Raising a lower bound with T1 and T2 operators, a few at a time: 5 electrons in 6 orbitals of H₃C···H···BeH with H1 1.31 Å from C and 1.51 Å from Be

The reacting complex H₃C···H···BeH, with H1 1.31 Å from C and 1.51 Å from Be, in a straight line. Bond lengths in Å: C–H5 1.08. We keep 5 electrons in 6 atom-centred combinations of ROHF/cc-pVDZ orbitals of the doublet, and freeze the other 10. They are 1 = s(H1), 2 = sp(C), 3 = sp(Be), 4 = sp(C→H5), 5 = s(H5), 6 = p(Be).

Let a_p and b_p remove an up and a down electron from orbital p, and E_pq = a_p†a_q + b_p†b_q. Then H = Σ h_pq E_pq + ½ Σ (pq|rs) (E_pq E_rs − δ_qr E_ps) is defined by these rounded integrals, with h_pq = h_qp and (pq|rs) = (qp|rs) = (rs|pq). Any others are set to zero. That can drop small repulsion integrals, apart from their mean field, which we add to h. With that and the rounding, this H is only a model of the active space. Energies are in millihartree.
h11 = −1827, h22 = −2005, h33 = −1219, h44 = −2092, h55 = −1663, h66 = −993, h12 = −316, h13 = −283, h14 = −40, h15 = −19, h16 = −1, h23 = −3, h24 = −135, h25 = −39, h34 = −9, h35 = −17, h36 = −5, h45 = −415, h46 = −8, h56 = −1
(11|11) = 934, (11|22) = 459, (11|33) = 393, (11|44) = 359, (11|55) = 254, (11|66) = 281, (22|22) = 679, (22|33) = 238, (22|44) = 604, (22|55) = 365, (22|66) = 190, (33|33) = 433, (33|44) = 209, (33|55) = 174, (33|66) = 355, (44|44) = 791, (44|55) = 496, (44|66) = 171, (55|55) = 802, (55|66) = 148, (66|66) = 366
(12|12) = 13, (13|13) = 10, (14|14) = 3, (24|24) = 60, (25|25) = 7, (36|36) = 56, (45|45) = 16
(11|12) = 7, (11|13) = −7, (11|14) = −17, (11|15) = −4, (11|23) = 4, (11|24) = 29, (11|25) = 15, (11|35) = −4, (11|45) = −6, (22|13) = −9, (22|23) = 19, (22|24) = 25, (22|25) = 19, (22|34) = 6, (22|45) = −17, (33|13) = 15, (33|14) = −7, (33|24) = 10, (33|25) = 7, (33|35) = −6, (44|12) = −18, (44|13) = −5, (44|14) = 7, (44|23) = 18, (44|24) = 22, (44|25) = 7, (44|34) = 10, (44|45) = 5, (44|46) = −3, (55|12) = −7, (55|14) = 6, (55|23) = 8, (55|24) = 15, (55|25) = −18, (55|34) = 7, (55|35) = −3, (55|36) = 6, (55|45) = 28, (66|14) = −4, (66|24) = 7, (66|25) = 5, (66|35) = −4
(12|24) = 6, (14|24) = −5, (24|25) = −3, (24|34) = 4, (24|45) = 5, (25|45) = −3

E₀ is the lowest energy of this finite-basis H for 5 electrons with total spin 1/2. ⟨H⟩ is linear in the moments γ_pq = ⟨E_pq⟩ and Γ(pq|rs) = ⟨E_pq E_rs⟩ − δ_qr γ_ps, the spin-free one- and two-electron reduced density matrices (RDMs). As H is real, we can take the state to be real, with γ_pq = γ_qp and Γ(pq|rs) = Γ(rs|pq) = Γ(qp|sr). Minimizing ⟨H⟩ over all values of the moments that meet a chosen set of necessary conditions is a semidefinite program, and gives a lower bound (the variational 2-RDM method, or bootstrap).

Our operators are the excitations E_pq, the triplet excitations M_pq = √6 b_p†a_q, the singlet pairs S_pq = b_q a_p + b_p a_q, the triplet pairs T_pq = √6 a_q a_p, the hole pairs S† and T†, and c_p = √2 a_p and c†. The square roots only clear fractions. Averaging a state over all directions of its spin leaves γ and Γ unchanged, so we always do so, for trial states too. Then γ and Γ determine the averages of our operators' products, through ⟨a_p†a_q⟩ = γ_pq/2, ⟨a_p†b_r†b_s a_q⟩ = [2Γ(pq|rs) + Γ(ps|rq)]/6 and ⟨a_p†a_r†a_s a_q⟩ = [Γ(pq|rs) − Γ(ps|rq)]/6, and the same with a and b exchanged.

The N-representability conditions that we impose are:
- Sum rules, two for the number of electrons and one for the total spin: Σ γ_pp = 5, Σ_r Γ(pq|rr) = 4γ_pq and Σ Γ(pq|qp) = −4.
- The square O†O has ⟨O†O⟩ ≥ 0 for every real combination O of the operators in a chosen basis, so that their moment matrix ⟨A†B⟩ is positive semidefinite. It has a block for each type of operator, and the constant 1 counts as type E. Complete blocks give the P (S, T), Q (S†, T†) and G (E, M) conditions.

For a cubic operator O, the three-body terms cancel in the anticommutator {O†, O} = O†O + OO†, which we take as its square. So ⟨{O†, O}⟩ ≥ 0 is one more condition on the same moments (Erdahl). Cubic operators in the basis get blocks of their own, with entries ⟨{A†, B}⟩. The blocks Ec and Ma hold the products E_pq c_r (spin 1/2) and M_pq a_r (spin 3/2), and if complete they give the T2 condition. Sc and Ta hold S_pq c_r (spin 1/2) and T_pq a_r (spin 3/2), and give T1. Not all are independent, as S_pq c_r + S_qr c_p + S_rp c_q = 0. As in the T2′ condition, block Ec can also take linear operators L′ and L″, through ⟨(O + L′)†(O + L′) + (O + L″)(O + L″)†⟩ ≥ 0. We still write this as ⟨{O†, O}⟩, counting L′ and L″ among O's terms and marking them, as in c1′ and c1″.

This H is small enough to diagonalize, so we do that first. To make a trial state, we take the main kets of the exact lowest state, and optimize and round their amplitudes. This trial state, which we don't normalize, gives an upper bound. In its kets, pq creates the singlet pair a_p†b_q† + a_q†b_p†, pp creates a_p†b_p†, and a lone p creates a_p†.
ψ = 100|22 45 3⟩ + 89|22 44 3⟩ + 84|12 45 3⟩ − 79|11 45 2⟩ + 79|22 55 3⟩ + 78|12 44 3⟩ − 75|33 45 2⟩ + 74|11 44 3⟩ + 73|11 45 3⟩ − 73|33 44 2⟩ − 70|11 44 2⟩ + 61|12 55 3⟩ − 61|13 45 2⟩ + 60|22 45 1⟩ − 59|11 55 2⟩ − 56|13 44 2⟩ + 51|22 44 1⟩ − 51|33 55 2⟩ + 50|11 55 3⟩ + 50|22 55 1⟩ − 45|33 44 1⟩ − 43|13 55 2⟩ − 42|33 45 1⟩ − 27|33 55 1⟩ + 9|11 44 5⟩ + 7|13 44 5⟩ + 6|12 44 5⟩ + 6|22 33 5⟩ − 5|11 55 4⟩ − 5|12 55 4⟩ + 5|22 33 4⟩ + 5|33 44 5⟩ + 5|44 66 2⟩ + 5|45 66 2⟩ − 4|11 24 5⟩ + 4|11 35 2⟩ − 4|13 55 4⟩ + 4|23 44 5⟩ + 4|44 66 1⟩ + 4|45 66 1⟩ + 3|11 34 2⟩ + 3|12 33 5⟩ − 3|13 24 5⟩ + 3|15 24 3⟩ − 3|15 44 3⟩ − 3|22 34 1⟩ − 3|22 35 1⟩ + 3|22 44 5⟩ − 3|22 55 4⟩ − 3|23 55 4⟩ − 3|24 33 5⟩ − 3|25 44 3⟩ − 3|44 55 3⟩ + 3|55 66 2⟩ − 2|11 22 3⟩ − 2|11 24 3⟩ + 2|12 33 4⟩ − 2|25 44 1⟩ − 2|33 55 4⟩ + 2|55 66 1⟩ + |12 46 3⟩ + |12 56 3⟩ + |22 46 3⟩ + |22 56 3⟩
Its energy is U ≈ −6695.619, and its correlation energy, counted from the determinant of its most occupied natural orbitals, is 35. The orbitals hold 0.93, 1.10, 0.96, 1.10, 0.90 and 0.00 electrons, each rounded separately. By the gap we mean U minus the lower bound, and by a gain or loss a rise or fall of the lower bound. We also use E₀ to judge our progress and decide when to stop.

We start with every linear and quadratic operator in the basis. The bound is then −6701.18.

At each step we look for single operators or small groups that would rule out the current minimizer, and shortlist them, mainly by cheap estimates that use ψ. We try each candidate by solving again, and keep the one that raises the bound most per operator. Those that we show or work through are picked afterwards: the winner, and a sample that favours large gains and violations. Choices are made before rounding, and ties or very near ties are broken arbitrarily. Gains, losses and computed bounds follow from the rounded gaps, so a very small gain or loss shows as zero. Moments, matrix entries, weights and other diagnostics are each rounded from unrounded values, so they can disagree in the last digits, or show as zero when small. Numbers are computed in floating point unless they are called proved. Proved bounds are rounded outwards, and the windows between them come from the printed numbers, as do percentages. By the minimizer we mean the optimal moments, taken near their analytic centre if they aren't unique.

The dual solution is a certificate: it writes ⟨H⟩ as the bound plus nonnegative terms, such as weighted squares. A term's slack is its value in ψ, so the slacks add up to the gap and show where the bound, or ψ, falls short. In a tight certificate, an operator's square can therefore have a large weight only if the operator nearly annihilates ψ. A certificate's split into squares isn't unique, so squares that we quote in different places can come from different splits.

Step 1. The gap is 5.56. We try 14 candidates, and show 6.
Slack in each block or other part of the certificate, leaving out any that rounds to zero: E 2.5, M 1.7, S 0.9, S† 0.3, T 0.2.
Terms with most slack, taking at most one from each block: the square of E44 + 0.83 E55 + 0.71 E24 − 2.02 + … with weight 80 has 0.9; the square of M12 + 0.88 M22 + 0.69 M32 + 0.63 M23 + … with weight 17 has 0.7.
Gains from some candidates: M11a2, M22a3 and M32a3 → 0.22; M11a3, M22a3 and M32a3 → 0.20; M21a2 and M21a3 → 0.01; M21a2, M21a3 and M31a2 → 0.07; S13c2, S22c1 and S33c1 → 0.13; T12a3 → 0.21.
A larger group can help where its members can't. So when progress is slow, we may also add many of a block's operators at once, and repeatedly drop those that the certificate needs least. Of the groups along the way that are small enough for one step (never over 14) and keep over 15% of the gain that the pruning starts with, we take the one that gains most per operator. Blocks that are hardly violated or lack fewer than four operators are left out. A dash means that the operators added gain too little to be worth pruning, or that pruning left no such group. In blocks Ec, Ma and Sc the pruning starts from only 64 of the missing operators.
block | lowest eigenvalue if complete | missing operators | gain from all | group left by pruning | its gain | per operator
Ec | −0.029 | 228 | 4.99 | E11c3, E12c1, E13c1, E13c2, E22c2, E22c3, E31c3, E44c3, c1′, c2′, c3′, c4′, c1″, c2″ | 0.77 | 0.055
Ma | −0.033 | 90 | 2.37 | M11a2, M21a2, M22a3, M32a3 | 0.59 | 0.15
Sc | −0.028 | 90 | 2.96 | S11c2, S11c3, S11c4, S13c2, S15c2, S22c1, S22c5, S23c1, S24c5, S25c4, S34c5, S35c4, S44c1, S55c4 | 1.03 | 0.074
Ta | −0.015 | 20 | 0.45 | – | – | –
We keep T12a3, which takes three electrons from s(H1), sp(C) and sp(Be).

Step 2. The gap is 5.35. We try 34 candidates, and show 5.
Gains from some candidates: M11a2, M11a3, M21a2, M22a3 and M32a3 → 0.45; M21a2, M21a3 and M22a3 → 0.15; S13c2, S22c1 and S33c1 → 0.15; T12a5 → 0.02; T13a4 → 0.05.
We again add many operators at once and prune them. In blocks Ec, Ma and Sc the pruning starts from only 64 of the missing operators.
block | lowest eigenvalue if complete | missing operators | gain from all | group left by pruning | its gain | per operator
Ec | −0.029 | 228 | 4.78 | E11c3, E12c1, E13c1, E22c2, E22c3, E44c2, c1′, c2′, c3′, c4′, c1″, c2″, c4″ | 0.61 | 0.047
Ma | −0.022 | 90 | 2.16 | M11a2, M21a2, M22a3, M32a3 | 0.38 | 0.10
Sc | −0.028 | 90 | 2.75 | S11c2, S11c3, S11c4, S15c2, S22c1, S22c3, S24c3, S24c5, S25c4, S33c1, S33c4, S44c1, S55c4, S66c1 | 0.45 | 0.032
Ta | −0.010 | 19 | 0.24 | T13a4, T34a5 | 0.08 | 0.040
We keep M11a2, M21a2, M22a3 and M32a3.

In tables, O combines the new operators, and perhaps some already in the basis, so that its square has a negative average at the minimizer.

Step 3. The gap is 4.97. We try 48 candidates, and show 7.
The minimizer has Γ(25|52) = −0.460 (−0.480 in ψ; coefficient 7 in ⟨H⟩, counting every term with this moment) and Γ(22|44) = 1.175 (1.184 in ψ). For A = T24a5 and B = T23a4,
⟨{A†, A}⟩ = 6 − 3γ22 − 3γ44 − 3γ55 + Γ(22|44) + Γ(22|55) − Γ(24|42) − Γ(25|52) + Γ(44|55) − Γ(45|54) = −0.0004
⟨{A†, B}⟩ = 3γ35 − Γ(22|35) + Γ(23|52) + Γ(34|45) − Γ(35|44) = −0.050, ⟨{B†, B}⟩ = 6 − 3γ22 − 3γ33 − 3γ44 + Γ(22|33) + Γ(22|44) − Γ(23|32) − Γ(24|42) + Γ(33|44) − Γ(34|43) = 1.65
So O = A + 0.03B has ⟨{O†, O}⟩ = −0.0019, against 0.00042 in ψ.
Adding T23a4 and T24a5 gains 0.02, and separately they gain 0.00 and 0.00.
Other candidates:
add | O | ⟨{O†, O}⟩ | in ψ | gain
M11a3 | M11a2 − 0.62 M22a3 − 0.57 M32a3 − 0.4 M11a3 + 0.12 M21a2 | −0.0030 | 0.012 | 0.07
M11a3, M51a4 | M11a2 − 0.6 M22a3 − 0.56 M32a3 − 0.4 M11a3 + 0.1 M21a2 + 0.04 M51a4 | −0.0050 | 0.011 | 0.13
M21a3, M31a3, M43a5 | M21a2 + 0.93 M21a3 + 0.1 M22a3 − 0.07 M31a3 − 0.04 M43a5 | −0.0033 | 0.021 | 0.02
M51a2 | M11a2 − 0.4 M32a3 − 0.39 M22a3 + 0.11 M21a2 − 0.03 M51a2 | −0.00034 | 0.011 | 0.01
S13c2, S22c1, S33c1 | S13c2 + S22c1 − S33c1 | −0.033 | 0.012 | 0.12
T12a5, T24a5 | T24a5 − 0.05 T12a5 | −0.0017 | 0.00041 | 0.01
We keep M11a3, which takes two electrons from s(H1) and sp(Be) and puts one into s(H1).

Step 4. The gap is 4.90. We try 48 candidates, and show 7.
The minimizer has Γ(25|52) = −0.459 (−0.480 in ψ; coefficient 7 in ⟨H⟩) and Γ(22|44) = 1.176 (1.184 in ψ). For A = T24a5, B = T34a5 and C = T23a4,
⟨{A†, A}⟩ = 6 − 3γ22 − 3γ44 − 3γ55 + Γ(22|44) + Γ(22|55) − Γ(24|42) − Γ(25|52) + Γ(44|55) − Γ(45|54) = −0.0008
⟨{A†, B}⟩ = −3γ23 + Γ(23|44) + Γ(23|55) − Γ(24|43) − Γ(25|53) = 0.0033, ⟨{B†, B}⟩ = 6 − 3γ33 − 3γ44 − 3γ55 + Γ(33|44) + Γ(33|55) − Γ(34|43) − Γ(35|53) + Γ(44|55) − Γ(45|54) = 0.006
⟨{A†, C}⟩ = 3γ35 − Γ(22|35) + Γ(23|52) + Γ(34|45) − Γ(35|44) = −0.050, ⟨{B†, C}⟩ = −3γ25 − Γ(23|35) − Γ(24|45) + Γ(25|33) + Γ(25|44) = −0.04, ⟨{C†, C}⟩ = 6 − 3γ22 − 3γ33 − 3γ44 + Γ(22|33) + Γ(22|44) − Γ(23|32) − Γ(24|42) + Γ(33|44) − Γ(34|43) = 1.64
So O = A − 0.3B + 0.02C has ⟨{O†, O}⟩ = −0.0031, against 0.00043 in ψ.
Adding T23a4, T24a5 and T34a5 gains 0.03, and separately they gain 0.00, 0.01 and 0.00.
Other candidates:
add | O | ⟨{O†, O}⟩ | in ψ | gain
M31a3 | M11a2 − 0.74 M22a3 − 0.65 M32a3 − 0.63 M11a3 + 0.1 M21a2 + 0.05 M31a3 | −0.0017 | 0.011 | 0.03
M51a4 | M11a2 − 0.58 M22a3 − 0.54 M32a3 − 0.34 M11a3 + 0.12 M21a2 + 0.04 M51a4 | −0.0022 | 0.011 | 0.06
M52a5 | M11a2 − 0.57 M22a3 − 0.53 M32a3 − 0.33 M11a3 + 0.12 M21a2 + 0.03 M52a5 | −0.0012 | 0.010 | 0.04
S13c2, S22c1, S24c5, S33c1 | S13c2 + S22c1 − 0.9 S33c1 − 0.1 S24c5 | −0.043 | 0.016 | 0.26
S13c2, S22c1, S33c1 | S13c2 − S33c1 + 0.9 S22c1 | −0.037 | 0.012 | 0.19
T23a4, T24a5 | T24a5 + 0.03 T23a4 | −0.0023 | 0.00042 | 0.02
We keep S13c2, S22c1, S24c5 and S33c1. The new certificate has S13c2 in the square of S22c1 + 0.94 S13c2 − 0.82 S33c1 − 0.11 S24c5, with weight 12.

Step 5. The gap is 4.64. We try 48 candidates, and show 9.
(a) The minimizer has Γ(25|52) = −0.460 (−0.480 in ψ; coefficient 7 in ⟨H⟩) and Γ(22|44) = 1.174 (1.184 in ψ). For A = T24a5 and B = T23a4,
⟨{A†, A}⟩ = 6 − 3γ22 − 3γ44 − 3γ55 + Γ(22|44) + Γ(22|55) − Γ(24|42) − Γ(25|52) + Γ(44|55) − Γ(45|54) = −0.0004
⟨{A†, B}⟩ = 3γ35 − Γ(22|35) + Γ(23|52) + Γ(34|45) − Γ(35|44) = −0.050, ⟨{B†, B}⟩ = 6 − 3γ22 − 3γ33 − 3γ44 + Γ(22|33) + Γ(22|44) − Γ(23|32) − Γ(24|42) + Γ(33|44) − Γ(34|43) = 1.64
So O = A + 0.03B has ⟨{O†, O}⟩ = −0.0019, against 0.00042 in ψ.
Adding T23a4 and T24a5 gains 0.01.
(b) The minimizer has Γ(12|31) = 0.449 (0.440 in ψ; coefficient 0 in ⟨H⟩). For A = S13c2, B = S33c1, C = S22c1 and D = S66c1,
⟨{A†, A}⟩ = 4 − 2γ11 − 2γ22 − 2γ33 + Γ(11|22) + 2Γ(11|33) + 2Γ(13|31) + Γ(22|33) = 1.3297
⟨{A†, B}⟩ = 2γ23 + 2Γ(12|31) − 2Γ(23|33) = 0.6867, ⟨{B†, B}⟩ = 8 − 4γ11 − 8γ33 + 4Γ(11|33) + 4Γ(33|33) = 0.3719
⟨{A†, C}⟩ = 2γ23 − 2Γ(11|23) − 2Γ(12|31) − 2Γ(22|23) = −0.6823, ⟨{B†, C}⟩ = 4Γ(23|23) = −0.3388, ⟨{C†, C}⟩ = 8 − 4γ11 − 8γ22 + 4Γ(11|22) + 4Γ(22|22) = 0.3665
⟨{A†, D}⟩ = −2Γ(26|36) = 0.029, ⟨{B†, D}⟩ = 4Γ(36|36) = −0.119, ⟨{C†, D}⟩ = 4Γ(26|26) = 0.070, ⟨{D†, D}⟩ = 8 − 4γ11 − 8γ66 + 4Γ(11|66) + 4Γ(66|66) = 4.25
So O = A − B + 0.9C − 0.05D has ⟨{O†, O}⟩ = −0.0037, against 0.012 in ψ.
Adding S66c1 gains 0.10.
(c) The minimizer has Γ(24|42) = −0.634 (−0.617 in ψ; coefficient 60 in ⟨H⟩) and Γ(22|44) = 1.174 (1.184 in ψ). For A = S24c5 and B = S25c4,
⟨{A†, A}⟩ = 4 − 2γ22 − 2γ44 − 2γ55 + 2Γ(22|44) + Γ(22|55) + 2Γ(24|42) + Γ(44|55) = 0.4876
⟨{A†, B}⟩ = −2 + γ22 + γ44 + γ55 − Γ(22|44) − Γ(22|55) − Γ(24|42) − Γ(25|52) + Γ(45|54) = 0.5768, ⟨{B†, B}⟩ = 4 − 2γ22 − 2γ44 − 2γ55 + Γ(22|44) + 2Γ(22|55) + 2Γ(25|52) + Γ(44|55) = 0.6792
So O = A − 0.85B has ⟨{O†, O}⟩ = −0.0022, against 0.011 in ψ.
Adding S25c4 gains 0.09.
Gains from other candidates: M12a3 → 0.05; M31a2 and M51a4 → 0.15; M31a3 → 0.07; M51a2 → 0.02; M53a5 → 0.02; S45c2 → 0.09.
We keep S66c1, which takes three electrons from s(H1) and p(Be).

Step 6. The gap is 4.54. We try 48 candidates, and show 10.
(a) The minimizer has Γ(25|52) = −0.460 (−0.480 in ψ; coefficient 7 in ⟨H⟩) and Γ(22|44) = 1.174 (1.184 in ψ). For A = T24a5, B = T23a4 and C = T24a6,
⟨{A†, A}⟩ = 6 − 3γ22 − 3γ44 − 3γ55 + Γ(22|44) + Γ(22|55) − Γ(24|42) − Γ(25|52) + Γ(44|55) − Γ(45|54) = −0.0006
⟨{A†, B}⟩ = 3γ35 − Γ(22|35) + Γ(23|52) + Γ(34|45) − Γ(35|44) = −0.050, ⟨{B†, B}⟩ = 6 − 3γ22 − 3γ33 − 3γ44 + Γ(22|33) + Γ(22|44) − Γ(23|32) − Γ(24|42) + Γ(33|44) − Γ(34|43) = 1.64
⟨{A†, C}⟩ = −3γ56 + Γ(22|56) − Γ(25|62) + Γ(44|56) − Γ(45|64) = −0.023, ⟨{B†, C}⟩ = 3γ36 − Γ(22|36) + Γ(23|62) + Γ(34|46) − Γ(36|44) = 0.00, ⟨{C†, C}⟩ = 6 − 3γ22 − 3γ44 − 3γ66 + Γ(22|44) + Γ(22|66) − Γ(24|42) − Γ(26|62) + Γ(44|66) − Γ(46|64) = 1.22
So O = A + 0.03B + 0.02C has ⟨{O†, O}⟩ = −0.0026, against 0.00069 in ψ.
Adding T23a4, T24a5 and T24a6 gains 0.03, and separately they gain 0.00, 0.00 and 0.00.
(b) The minimizer has Γ(24|42) = −0.635 (−0.617 in ψ; coefficient 60 in ⟨H⟩) and Γ(22|44) = 1.174 (1.184 in ψ). For A = S24c5, B = S25c4, C = S22c1 and D = S13c2,
⟨{A†, A}⟩ = 4 − 2γ22 − 2γ44 − 2γ55 + 2Γ(22|44) + Γ(22|55) + 2Γ(24|42) + Γ(44|55) = 0.4858
⟨{A†, B}⟩ = −2 + γ22 + γ44 + γ55 − Γ(22|44) − Γ(22|55) − Γ(24|42) − Γ(25|52) + Γ(45|54) = 0.5769, ⟨{B†, B}⟩ = 4 − 2γ22 − 2γ44 − 2γ55 + Γ(22|44) + 2Γ(22|55) + 2Γ(25|52) + Γ(44|55) = 0.6804
⟨{A†, C}⟩ = 2Γ(15|24) = 0.0409, ⟨{B†, C}⟩ = 2Γ(14|25) = 0.0412, ⟨{C†, C}⟩ = 8 − 4γ11 − 8γ22 + 4Γ(11|22) + 4Γ(22|22) = 0.366
⟨{A†, D}⟩ = −Γ(14|35) − Γ(15|34) = 0.013, ⟨{B†, D}⟩ = −Γ(14|35) − Γ(15|34) = 0.013, ⟨{C†, D}⟩ = 2γ23 − 2Γ(11|23) − 2Γ(12|31) − 2Γ(22|23) = −0.680, ⟨{D†, D}⟩ = 4 − 2γ11 − 2γ22 − 2γ33 + Γ(11|22) + 2Γ(11|33) + 2Γ(13|31) + Γ(22|33) = 1.33
So O = A − 0.8B − 0.4C − 0.2D has ⟨{O†, O}⟩ = −0.0062, against 0.017 in ψ.
Adding S25c4 gains 0.11.
Gains from other candidates: M31a2 → 0.10; M31a2 and M51a4 → 0.18; M31a3 → 0.09; M34a5 → 0.02; M34a5 and M43a4 → 0.04; M42a3 → 0.02; M51a3 → 0.02; S45c2 → 0.11.
We keep S25c4, which takes three electrons from sp(C), sp(C→H5) and s(H5). To see why S24c5 and S25c4 go together, note that S24c5|13 45 2⟩ = S25c4|13 45 2⟩ and S24c5|13 24 5⟩ = −2 S25c4|13 45 2⟩. In ψ, |13 45 2⟩ and |13 24 5⟩ have amplitudes −61 and −3, so they cancel in S24c5 − 0.9 S25c4. Its square averages to 0.0093 in ψ, against 0.53 for S24c5 alone. The new certificate has S25c4 in the square of S22c1 + 0.93 S13c2 − 0.82 S33c1 − 0.75 S24c5 + 0.55 S25c4 + …, with weight 16, and its cross terms with S25c4 supply 13 of the coefficient 60 of Γ(24|42) in ⟨H⟩.

Step 7. The gap is 4.43. We try 48 candidates, and show 8.
add | O | ⟨{O†, O}⟩ | in ψ | gain
M31a2 | M11a2 − 0.86 M11a3 − 0.85 M22a3 − 0.75 M32a3 + 0.1 M21a2 − 0.1 M31a2 | −0.0051 | 0.015 | 0.11
M31a2, M51a4 | M11a3 + 0.84 M22a3 − 0.75 M11a2 + 0.7 M32a3 + 0.15 M31a2 − 0.05 M51a4 | −0.0015 | 0.021 | 0.19
M31a3 | M11a2 − 0.87 M11a3 − 0.86 M22a3 − 0.74 M32a3 + 0.1 M21a2 + 0.1 M31a3 | −0.0043 | 0.016 | 0.10
M51a4 | M11a2 − 0.66 M22a3 − 0.6 M32a3 − 0.5 M11a3 + 0.13 M21a2 + 0.05 M51a4 | −0.0029 | 0.013 | 0.08
M63a6 | M11a2 − 0.71 M22a3 − 0.64 M32a3 − 0.6 M11a3 − 0.4 M63a6 + 0.13 M21a2 | −0.0018 | 0.014 | 0.03
S22c3, S55c2 | S22c1 − 0.86 S24c5 + 0.64 S25c4 + 0.5 S13c2 − 0.1 S22c3 − 0.03 S55c2 | −0.0010 | 0.024 | 0.05
T23a4, T24a5 | T24a5 + 0.03 T23a4 | −0.0040 | 0.00042 | 0.12
T24a5 | T24a5 | −0.0025 | 0.0020 | 0.04
We keep M31a2, which takes two electrons from s(H1) and sp(C) and puts one into sp(Be).

Step 8. The gap is 4.32. We try 48 candidates, and show 4.
add | O | ⟨{O†, O}⟩ | in ψ | gain
M51a4 | (no short one found with round coefficients and a sizeable violation) | – | – | 0.08
S22c3 | S22c1 − 0.78 S24c5 + 0.58 S25c4 + 0.5 S13c2 − 0.11 S22c3 − 0.017 S66c1 | −0.00018 | 0.021 | 0.01
T23a4, T24a5 | T24a5 + 0.03 T23a4 | −0.0043 | 0.00042 | 0.13
T24a5 | T24a5 | −0.0028 | 0.0020 | 0.04
We keep M51a4, which takes two electrons from s(H1) and sp(C→H5) and puts one into s(H5).

Step 9. The gap is 4.24. We try 48 candidates, and show 11.
(a) The minimizer has Γ(25|52) = −0.457 (−0.480 in ψ; coefficient 7 in ⟨H⟩) and Γ(22|44) = 1.173 (1.184 in ψ). For A = T24a5 and B = T23a4,
⟨{A†, A}⟩ = 6 − 3γ22 − 3γ44 − 3γ55 + Γ(22|44) + Γ(22|55) − Γ(24|42) − Γ(25|52) + Γ(44|55) − Γ(45|54) = −0.0028
⟨{A†, B}⟩ = 3γ35 − Γ(22|35) + Γ(23|52) + Γ(34|45) − Γ(35|44) = −0.05, ⟨{B†, B}⟩ = 6 − 3γ22 − 3γ33 − 3γ44 + Γ(22|33) + Γ(22|44) − Γ(23|32) − Γ(24|42) + Γ(33|44) − Γ(34|43) = 1.65
So O = A + 0.03B has ⟨{O†, O}⟩ = −0.0043, against 0.00042 in ψ.
Adding T23a4 and T24a5 gains 0.13, and separately they gain 0.00 and 0.05.
(b) The minimizer has Γ(25|52) = −0.457 (−0.480 in ψ; coefficient 7 in ⟨H⟩) and Γ(22|44) = 1.173 (1.184 in ψ). For A = T24a5,
⟨{A†, A}⟩ = 6 − 3γ22 − 3γ44 − 3γ55 + Γ(22|44) + Γ(22|55) − Γ(24|42) − Γ(25|52) + Γ(44|55) − Γ(45|54) = −0.0028
So O = A has ⟨{O†, O}⟩ = −0.0028, against 0.0020 in ψ.
Adding T24a5 gains 0.05.
(c) The minimizer has Γ(25|52) = −0.457 (−0.480 in ψ; coefficient 7 in ⟨H⟩) and Γ(22|44) = 1.173 (1.184 in ψ). For A = T24a5 and B = T12a5,
⟨{A†, A}⟩ = 6 − 3γ22 − 3γ44 − 3γ55 + Γ(22|44) + Γ(22|55) − Γ(24|42) − Γ(25|52) + Γ(44|55) − Γ(45|54) = −0.0028
⟨{A†, B}⟩ = 3γ14 + Γ(12|24) − Γ(14|22) − Γ(14|55) + Γ(15|54) = 0.028, ⟨{B†, B}⟩ = 6 − 3γ11 − 3γ22 − 3γ55 + Γ(11|22) + Γ(11|55) − Γ(12|21) − Γ(15|51) + Γ(22|55) − Γ(25|52) = 0.57
So O = A − 0.05B has ⟨{O†, O}⟩ = −0.0042, against 0.00041 in ψ.
Adding T12a5 and T24a5 gains 0.12, and separately they gain 0.00 and 0.05.
Gains from other candidates: M12a3 → 0.04; M22a4 → 0.02; M24a5 → 0.03; M34a5 → 0.04; S14c5 → 0.03; S15c4 and S22c3 → 0.05; S15c4, S44c1 and S55c1 → 0.08; T12a5, T24a5 and T24a6 → 0.15.
We keep T23a4 and T24a5.

Step 10. The gap is 4.11. We try 50 candidates, and show 5.
Slack by part: E 1.40, M 0.34, S 0.78, S† 0.24, T 0.32, T† 0.23, Ma 0.36, Sc 0.41, Ta 0.03.
The off-diagonal moments that lower the minimizer's energy most, relative to ψ, are γ13 = 0.6308 (0.6289 in ψ; coefficient −566 in ⟨H⟩), Γ(24|42) = −0.631 (−0.617 in ψ; coefficient 60 in ⟨H⟩), γ14 = 0.029 (0.019 in ψ; coefficient −80 in ⟨H⟩) and Γ(24|24) = −0.017 (−0.003 in ψ; coefficient 60 in ⟨H⟩).
Gains from some candidates: M34a5 → 0.04; S12c4 → 0.02; S14c5 → 0.04; S22c5 → 0.02; T24a6 → 0.03.
We again add many operators at once and prune them. In blocks Ec, Ma and Sc the pruning starts from only 64 of the missing operators.
block | lowest eigenvalue if complete | missing operators | gain from all | group left by pruning | its gain | per operator
Ec | −0.020 | 228 | 3.54 | – | – | –
Ma | −0.014 | 83 | 1.38 | M11a4, M13a4, M14a5, M23a4, M33a4, M42a4, M43a4 | 0.25 | 0.036
Sc | −0.021 | 84 | 1.87 | S11c2, S11c3, S11c4, S11c5, S12c5, S13c4, S15c2, S15c4, S33c4, S44c1, S44c3, S44c5, S55c4 | 0.55 | 0.042
Ta | −0.0067 | 17 | 0.14 | T13a4, T25a6, T34a5 | 0.06 | 0.020
We keep S11c2, S11c3, S11c4, S11c5, S12c5, S13c4, S15c2, S15c4, S33c4, S44c1, S44c3, S44c5 and S55c4.

Step 11. The gap is 3.56. We try 51 candidates, and show 5.
add | O | ⟨{O†, O}⟩ | in ψ | gain
S22c3, S24c1 | S22c1 − 0.7 S11c2 − 0.7 S22c3 + 0.43 S13c2 + 0.15 S24c1 + 0.1 S15c2 | −0.0044 | 0.013 | 0.13
S22c3, S24c1, S24c3 | S22c1 − 0.6 S22c3 − 0.53 S11c2 + 0.45 S13c2 + 0.15 S24c1 − 0.07 S24c3 | −0.0040 | 0.010 | 0.15
S23c4 | S24c5 − 0.83 S25c4 + 0.8 S23c4 − 0.37 S11c4 − 0.1 S11c5 − 0.1 S33c4 | −0.0028 | 0.011 | 0.03
S44c6 | S55c4 + 0.12 S25c4 + 0.07 S44c1 + 0.05 S15c4 + 0.05 S44c6 + 0.034 S12c5 | −0.00038 | 0.0045 | 0.10
T25a6 | T24a5 + 0.03 T23a4 − 0.03 T25a6 | −0.0011 | 0.0014 | 0.06
We keep S44c6, which takes three electrons from sp(C→H5) and p(Be).

Step 12. The gap is 3.46. We try 48 candidates, and show 7.
add | O | ⟨{O†, O}⟩ | in ψ | gain
S22c3, S24c1 | S22c1 − 0.7 S11c2 − 0.7 S22c3 + 0.4 S13c2 + 0.15 S24c1 + 0.08 S15c2 | −0.0059 | 0.013 | 0.13
S22c3, S24c1, S24c3 | S22c1 − 0.6 S22c3 − 0.55 S11c2 + 0.44 S13c2 + 0.15 S24c1 − 0.1 S24c3 | −0.0058 | 0.010 | 0.15
S23c1 | S33c1 + 0.9 S23c1 − 0.7 S11c3 − 0.66 S11c2 − 0.52 S13c2 + 0.07 S66c1 | −0.0018 | 0.015 | 0.05
S45c1 | S15c4 + 0.8 S24c5 − 0.7 S25c4 + 0.47 S45c1 + 0.04 S44c3 − 0.03 S11c5 | −0.0036 | 0.0055 | 0.03
S55c2 | S24c5 − 0.9 S25c4 + 0.8 S44c5 + 0.75 S15c4 + 0.35 S55c2 + 0.25 S44c3 | −0.0041 | 0.017 | 0.08
T12a5, T23a5 | T24a5 − 0.06 T12a5 + 0.01 T23a5 | −0.00035 | 0.00025 | 0.01
T24a6 | T24a5 + 0.03 T23a4 + 0.03 T24a6 | −0.00085 | 0.0012 | 0.04
We keep S55c2, which takes three electrons from sp(C) and s(H5).

Step 13. The gap is 3.38. We try 50 candidates, and show 4.
Gains from some candidates: M42a5, M53a4 and M54a5 → 0.04; S12c3 → 0.05; S22c3 → 0.05; T24a6 → 0.05.
We again add many operators at once and prune them. In blocks Ec, Ma and Sc the pruning starts from only 64 of the missing operators.
block | lowest eigenvalue if complete | missing operators | gain from all | group left by pruning | its gain | per operator
Ec | −0.016 | 228 | 2.81 | – | – | –
Ma | −0.015 | 83 | 0.88 | M12a3, M12a4, M22a5, M31a3, M32a5, M43a4, M44a5, M51a5, M53a4, M54a5 | 0.39 | 0.039
Sc | −0.019 | 69 | 1.14 | S14c5, S22c3, S35c4, S44c2, S55c1, S55c3 | 0.31 | 0.052
Ta | −0.0060 | 17 | 0.13 | – | – | –
We keep S12c3, which takes three electrons from s(H1), sp(C) and sp(Be).

Step 14. The gap is 3.33. We try 48 candidates, and show 4.
Terms with most slack: the square of M11a2 − 0.76 M22a3 − 0.69 M11a3 − 0.68 M32a3 + … with weight 31 has 0.36; the square of E44 − 0.64 E45 + 0.5 E54 − 1.21 + … with weight 233 has 0.32.
add | O | ⟨{O†, O}⟩ | in ψ | gain
S22c4 | (no short one found with round coefficients and a sizeable violation) | – | – | 0.06
S23c4 | S24c5 − 0.85 S25c4 + 0.4 S23c4 − 0.2 S11c4 − 0.1 S11c5 + 0.06 S13c4 | −0.0011 | 0.0064 | 0.02
T24a6 | T24a5 + 0.03 T23a4 + 0.03 T24a6 | −0.0010 | 0.0012 | 0.05
T25a6 | T24a5 + 0.03 T23a4 − 0.03 T25a6 | −0.00085 | 0.0014 | 0.05
We keep S22c4, which takes three electrons from sp(C) and sp(C→H5). The new certificate has S22c4 in the square of S44c5 − 0.82 S11c4 + 0.69 S33c4 + 0.6 S22c4 + …, with weight 5.9.

Steps 15 to 21, showing only what we keep:
step | gap | add | O | ⟨{O†, O}⟩ | in ψ | gain
15 | 3.27 | S22c3 | (no short one found with round coefficients and a sizeable violation) | – | – | 0.06
16 | 3.21 | S14c5 | (no short one found with round coefficients and a sizeable violation) | – | – | 0.07
17 | 3.14 | S55c1 | (no short one found with round coefficients and a sizeable violation) | – | – | 0.06
18 | 3.08 | S35c4 | S24c5 − 0.6 S25c4 + 0.6 S44c5 + 0.3 S35c4 + 0.27 S55c1 + 0.08 S55c2 | −0.00053 | 0.0081 | 0.10
19 | 2.979 | S24c3 | (no short one found with round coefficients and a sizeable violation) | – | – | 0.054
20 | 2.925 | T24a6 | T24a5 + 0.03 T23a4 + 0.03 T24a6 | −0.0010 | 0.0012 | 0.052
21 | 2.873 | S26c5 | (no short one found with round coefficients and a sizeable violation) | – | – | 0.050

Step 22. The gap is 2.823. We try 49 candidates, and show 7.
Off the diagonal, the energy is lowered most by γ13 = 0.6310 (0.6289 in ψ; coefficient −566 in ⟨H⟩), Γ(36|36) = −0.032 (−0.017 in ψ; coefficient 56 in ⟨H⟩), γ14 = 0.028 (0.019 in ψ; coefficient −80 in ⟨H⟩) and Γ(11|24) = 0.012 (0.017 in ψ; coefficient 58 in ⟨H⟩).
Gains from some candidates: M42a3 → 0.039; S22c5 → 0.036; S22c5, S23c4 and S33c5 → 0.099; S26c4 → 0.002; S55c3 → 0.040; T12a4, T12a5 and T14a5 → 0.036; T12a5, T13a5 and T14a5 → 0.057.
We again add many operators at once and prune them. In blocks Ec and Ma the pruning starts from only 64 of the missing operators.
block | lowest eigenvalue if complete | missing operators | gain from all | group left by pruning | its gain | per operator
Ec | −0.020 | 228 | 2.251 | – | – | –
Ma | −0.0095 | 83 | 0.563 | M43a4, M53a4, M53a5, M54a5 | 0.076 | 0.019
Sc | −0.016 | 61 | 0.652 | S12c4, S22c5, S33c5 | 0.126 | 0.042
Ta | −0.0047 | 16 | 0.081 | – | – | –
We keep S12c4, S22c5 and S33c5.

Steps 23 to 26, showing only what we keep:
step | gap | add | O | ⟨{O†, O}⟩ | in ψ | gain
23 | 2.697 | S55c3 | (no short one found with round coefficients and a sizeable violation) | – | – | 0.039
24 | 2.658 | M42a3 | (no short one found with round coefficients and a sizeable violation) | – | – | 0.040
25 | 2.618 | S33c2 | (no short one found with round coefficients and a sizeable violation) | – | – | 0.038
26 | 2.580 | S44c2 | (no short one found with round coefficients and a sizeable violation) | – | – | 0.038

Step 27. The gap is 2.542. We try 37 candidates, and show 5.
Gains from some candidates: M12a5 → 0.027; S23c4 → 0.033; S34c5 → 0.010; S46c5 → 0.015; T14a5 → 0.016.
We again add many operators at once and prune them. In blocks Ec and Ma the pruning starts from only 64 of the missing operators.
block | lowest eigenvalue if complete | missing operators | gain from all | group left by pruning | its gain | per operator
Ec | −0.015 | 228 | 1.971 | – | – | –
Ma | −0.0084 | 82 | 0.463 | M12a3, M12a4, M12a5, M21a3, M22a5, M31a3, M32a5, M41a5, M43a4, M44a5, M51a5, M53a4, M53a5, M54a5 | 0.157 | 0.011
Sc | −0.010 | 55 | 0.401 | S23c4, S23c5 | 0.069 | 0.035
Ta | −0.0038 | 16 | 0.061 | – | – | –
We keep S23c4 and S23c5.

Step 28. The gap is 2.473. We try 41 candidates, and show 5.
Slack by part: E 0.46, M 0.25, S 0.42, S† 0.02, T 0.03, Ma 0.29, Sc 0.94, Ta 0.06.
Gains from some candidates: M32a4 → 0.017; S24c6 → 0.028; S46c2 → 0.026; S55c6 → 0.015; T14a5 → 0.024.
We again add many operators at once and prune them. In blocks Ec and Ma the pruning starts from only 64 of the missing operators.
block | lowest eigenvalue if complete | missing operators | gain from all | group left by pruning | its gain | per operator
Ec | −0.014 | 228 | 1.902 | – | – | –
Ma | −0.010 | 82 | 0.433 | M21a3, M22a4, M31a3, M41a5, M51a5 | 0.064 | 0.013
Sc | −0.010 | 53 | 0.332 | S66c2, S66c3 | 0.068 | 0.034
Ta | −0.0039 | 16 | 0.068 | – | – | –
We keep S66c2 and S66c3.

At steps 3, 4, 11 and 23 we also tried adding many operators at once and pruning them, but got no better small group. With 51 operators added, the bound is −6698.024 and the gap is 2.405. We stop here, after trying two more steps and undoing them, because they gain little per operator. The first one's best candidate, S24c6, would gain only 0.028. Adding many operators at once and pruning them gives no better small group.

Gains from completing one block: Ec → 1.834; Ma → 0.408; Sc → 0.264; Ta → 0.065.
Completing every cubic block would leave a gap of 0.568.

To see which of the first 18 choices still matter, we take each out of the final basis in turn:
operators | gain when added | loss if removed now
T12a3 | 0.21 | 0.000
M11a2, M21a2, M22a3, M32a3 | 0.38 | 0.355
M11a3 | 0.07 | 0.244
S13c2, S22c1, S24c5, S33c1 | 0.26 | 1.36
S66c1 | 0.10 | 0.025
S25c4 | 0.11 | 0.71
M31a2 | 0.11 | 0.087
M51a4 | 0.08 | 0.047
T23a4, T24a5 | 0.13 | 0.289
S11c2, S11c3, S11c4, S11c5, S12c5, S13c4, S15c2, S15c4, S33c4, S44c1, S44c3, S44c5, S55c4 | 0.55 | 1.06
S44c6 | 0.10 | 0.096
S55c2 | 0.08 | 0.056
S12c3 | 0.05 | 0.097
S22c4 | 0.06 | 0.059
S22c3 | 0.06 | 0.120
S14c5 | 0.07 | 0.128
S55c1 | 0.06 | 0.076
S35c4 | 0.10 | 0.128

A cheaper search takes the candidate with the highest score per operator at each step, without trying the others. Let −v be the lowest eigenvalue that the candidate's block would have at the minimizer, and s the average in ψ of that eigenvector's square. To offset the factors √6, we divide the violations in blocks Ma and Ta by 1.5 before comparing them. From the same start, each score picks up to 13 operators, and stops sooner if it finds no candidate that fits. These are its picks, and the gap after each:
By the violation v: T12a3 → 5.35; S13c2, S22c1 and S33c1 → 5.20; S66c1 → 5.11; S11c2 and S11c3 → 5.00; S24c5 and S25c4 → 4.83; S22c5 → 4.78; S35c1 → 4.71; S44c2 and S55c2 → 4.64.
By the relative violation v/(v + s): T12a3 → 5.35; T14a5 → 5.30; S13c2, S22c1 and S33c1 → 5.13; S66c1 → 5.03; S44c1 → 4.97; S24c5 and S25c4 → 4.81; T24a5 → 4.79; T23a4 → 4.69; T13a4 → 4.68; T34a5 → 4.56.
By their product v²/(v + s): T12a3 → 5.35; S13c2, S22c1 and S33c1 → 5.20; S66c1 → 5.11; S11c2 and S11c3 → 5.00; S24c5 and S25c4 → 4.83; S22c5 → 4.78; S44c2 and S55c2 → 4.72; S33c2 → 4.66.
The search above, which also added many operators at once and pruned them, left 4.32 after 13 operators.

The sum-of-squares certificate for the conditions that we chose, rounded to rational numbers and verified in exact arithmetic, proves E₀ ≥ −6698.025. These are some of its main squares:
weight | operator | slack
54 | S55c4 + 0.45 S13c2 + 0.3 S11c2 − 0.27 S33c1 + … | 0.16
46 | S24c5 − 0.7 S25c4 − 0.35 S22c1 + 0.17 S11c2 + … | 0.13
31 | S11c2 + 0.62 S11c3 + 0.43 S12c3 − 0.41 S14c5 + … | 0.18
27 | M11a2 − 0.78 M22a3 − 0.71 M11a3 − 0.68 M32a3 + … | 0.29
23 | S22c1 + 0.82 S13c2 − 0.53 S33c1 − 0.39 S15c4 + … | 0.17
14 | S22c5 − 0.82 S11c5 + 0.48 S33c5 − 0.34 S12c4 + … | 0.11
Note that S11c2|11 45 2⟩ = S11c3|11 45 3⟩. These kets have amplitudes −79 and 73 in ψ, so they cancel in S11c2 + 1.1 S11c3. Its square averages to 0.10 in ψ, against 0.73 for S11c2 alone.
Note that (S22c5)†|11 45 3⟩ = (S11c5)†|22 45 3⟩. These kets have amplitudes 73 and 100 in ψ, so they cancel in the adjoint of S22c5 − 0.73 S11c5. Its square averages to 0.92 in ψ, against 1.4 for S22c5 alone.

With the trial state, we have proved −6698.025 ≤ E₀ ≤ −6695.619, a window of 2.406, or 6.9% of ψ's correlation energy. Our earlier diagonalization gave E₀ ≈ −6696.108, so the lower bound is off by 1.917 and the upper by 0.489.